Ising network of seven spins with a staggered mode

With Pauli matrices X, Y, Z, and no cut-off on the quanta, whose energy is the unit,
H = h + a†a + gV(a + a†), g = 0.3,
h = 0.5(X₁ + X₂ + X₃ + X₄ + X₅ + X₆ + X₇) + 0.5(Z₁Z₂ + Z₂Z₃ + Z₂Z₇ + Z₃Z₄ + Z₃Z₅ + Z₃Z₆ + Z₄Z₅ + Z₄Z₆),
V = Z₁ − Z₂ + Z₃ − Z₄ − Z₅ − Z₆ + Z₇.
Enclose the lowest energy E.

Bounds are rounded outwards (lower ones down, upper ones up). Gaps come from the printed numbers.

h has the lowest level −4.340. With |A|² = A†A, dropping |a + gV|² leaves h − 0.09V² ≥ −7.074, where
V² = 7 − 2(Z₁Z₂ − Z₁Z₃ + Z₁Z₄ + Z₁Z₅ + Z₁Z₆ − Z₁Z₇ + Z₂Z₃ − Z₂Z₄ − Z₂Z₅ − Z₂Z₆ + Z₂Z₇ + Z₃Z₄ + Z₃Z₅ + Z₃Z₆ − Z₃Z₇ − Z₄Z₅ − Z₄Z₆ + Z₄Z₇ − Z₅Z₆ + Z₅Z₇ + Z₆Z₇).
The bound ignores the commutators
C = [h, V] = −i(Y₁ − Y₂ + Y₃ − Y₄ − Y₅ − Y₆ + Y₇),
D = [V, C] = −2(X₁ + X₂ + X₃ + X₄ + X₅ + X₆ + X₇),
C†C = 7 − 2(Y₁Y₂ − Y₁Y₃ + Y₁Y₄ + Y₁Y₅ + Y₁Y₆ − Y₁Y₇ + Y₂Y₃ − Y₂Y₄ − Y₂Y₅ − Y₂Y₆ + Y₂Y₇ + Y₃Y₄ + Y₃Y₅ + Y₃Y₆ − Y₃Y₇ − Y₄Y₅ − Y₄Y₆ + Y₄Y₇ − Y₅Y₆ + Y₅Y₇ + Y₆Y₇).

Eigenstates have ⟨[H, Va]⟩ = ⟨(C − V)a − gV²⟩ = 0. Adding cg times this and its adjoint turns the square into |a + g(1 − c)V − gcC|², and leaves h − g²[(1 + c²)V² − c(1 − c)D + c²C†C]. Its lowest level, a lower bound on E for any c, is at least −7.066 at c = 0.02, −7.064 at 0.03, −7.063 at 0.05, −7.077 at 0.1 and −7.116 at 0.15 (near the best of eleven values tried, 70 ms in all). For c = 0.05 the operator is
h − 0.090225V² + 0.004275D − 0.000225C†C = −0.63315 + 0.49145(X₁ + X₂ + X₃ + X₄ + X₅ + X₆ + X₇) + 0.00045(Y₁Y₂ − Y₁Y₃ + Y₁Y₄ + Y₁Y₅ + Y₁Y₆ − Y₁Y₇ + Y₂Y₃ − Y₂Y₄ − Y₂Y₅ − Y₂Y₆ + Y₂Y₇ + Y₃Y₄ + Y₃Y₅ + Y₃Y₆ − Y₃Y₇ − Y₄Y₅ − Y₄Y₆ + Y₄Y₇ − Y₅Y₆ + Y₅Y₇ + Y₆Y₇) + 0.68045(Z₁Z₂ + Z₂Z₃ + Z₂Z₇ + Z₃Z₄ + Z₃Z₅ + Z₃Z₆) − 0.18045(Z₁Z₃ − Z₁Z₄ − Z₁Z₅ − Z₁Z₆ + Z₁Z₇ + Z₂Z₄ + Z₂Z₅ + Z₂Z₆ + Z₃Z₇ − Z₄Z₇ + Z₅Z₆ − Z₅Z₇ − Z₆Z₇) + 0.31955(Z₄Z₅ + Z₄Z₆).

The adiabatic bound works with the coordinate q = (a + a†)/2 instead. The zero-point energy of an oscillator of frequency κ gives a†a ≥ (1 − κ²)q² − (1 − κ)/2, and what is left can be minimized at each q. The lowest level of h + 0.6qV is concave in q, so it lies above its chords, and its slope is at most 4.2 in size. At q = 0, ±0.4, …, ±2.8 it is at least −4.34, −5.299, −6.547, −7.937, −9.429, −10.984, −12.577, −14.193. With κ = 0.05 the worst piece is −3.209 − 3.8875q + 0.9975q² − 0.475, at q ≈ 1.949, so E ≥ −7.472. A finer and wider grid gives −7.470 at κ = 0.05, and a coherent state at q = 2 gives E ≤ −6.983.

Ritz gives −5.201 with 1 quantum, −5.786 with 2, −6.482 with 4, −6.952 with 8 and −7.007456 with 16. From below, E ≥ x if every 128×128 pivot Fₙ = h + n − x − (n + 1)g²VFₙ₊₁⁻¹V is positive, where a completed square shows Fₙ ≥ n/2 for large n. With that and Ritz at 34 quanta, E is in [−7.0074694, −7.0074693] (0.5 s). Relative to the shift from h's level (≈ 2.67) the gaps are 2.5% (square), 2.1% (commutator) and 17% (adiabatic).

uncertified means | h | V² | D | C†C
lowest level at c = 0 | −3.28 | 42.17 | 5.16 | 6.29
at c = 0.05 | −3.26 | 42.41 | 5.06 | 6.34
Ritz state, with ⟨a†a⟩ ≈ 3.8 | −3.15 | 43.26 | 4.63 | 7.03

As g varies, with the lower bounds on the left:
g | square | commutator (c) | adiabatic (κ) | E | coherent state
0.075 | −4.436 | −4.432 (0.15) | −4.583 (0.7) | [−4.418, −4.417] | −4.352
0.15 | −4.782 | −4.769 (0.1) | −5.064 (0.35) | [−4.721, −4.720] | −4.664
0.225 | −5.570 | −5.555 (0.1) | −5.914 (0.15) | [−5.489, −5.488] | −5.449
0.3 | −7.074 | −7.063 (0.05) | −7.470 (0.05) | [−7.008, −7.007] | −6.983
0.45 | −12.236 | −12.230 (0.02) | −12.693 (0.05) | [−12.199, −12.198] | −12.193
0.6 | −19.824 | −19.821 (0.01) | −20.300 (0) | [−19.802, −19.801] | −19.794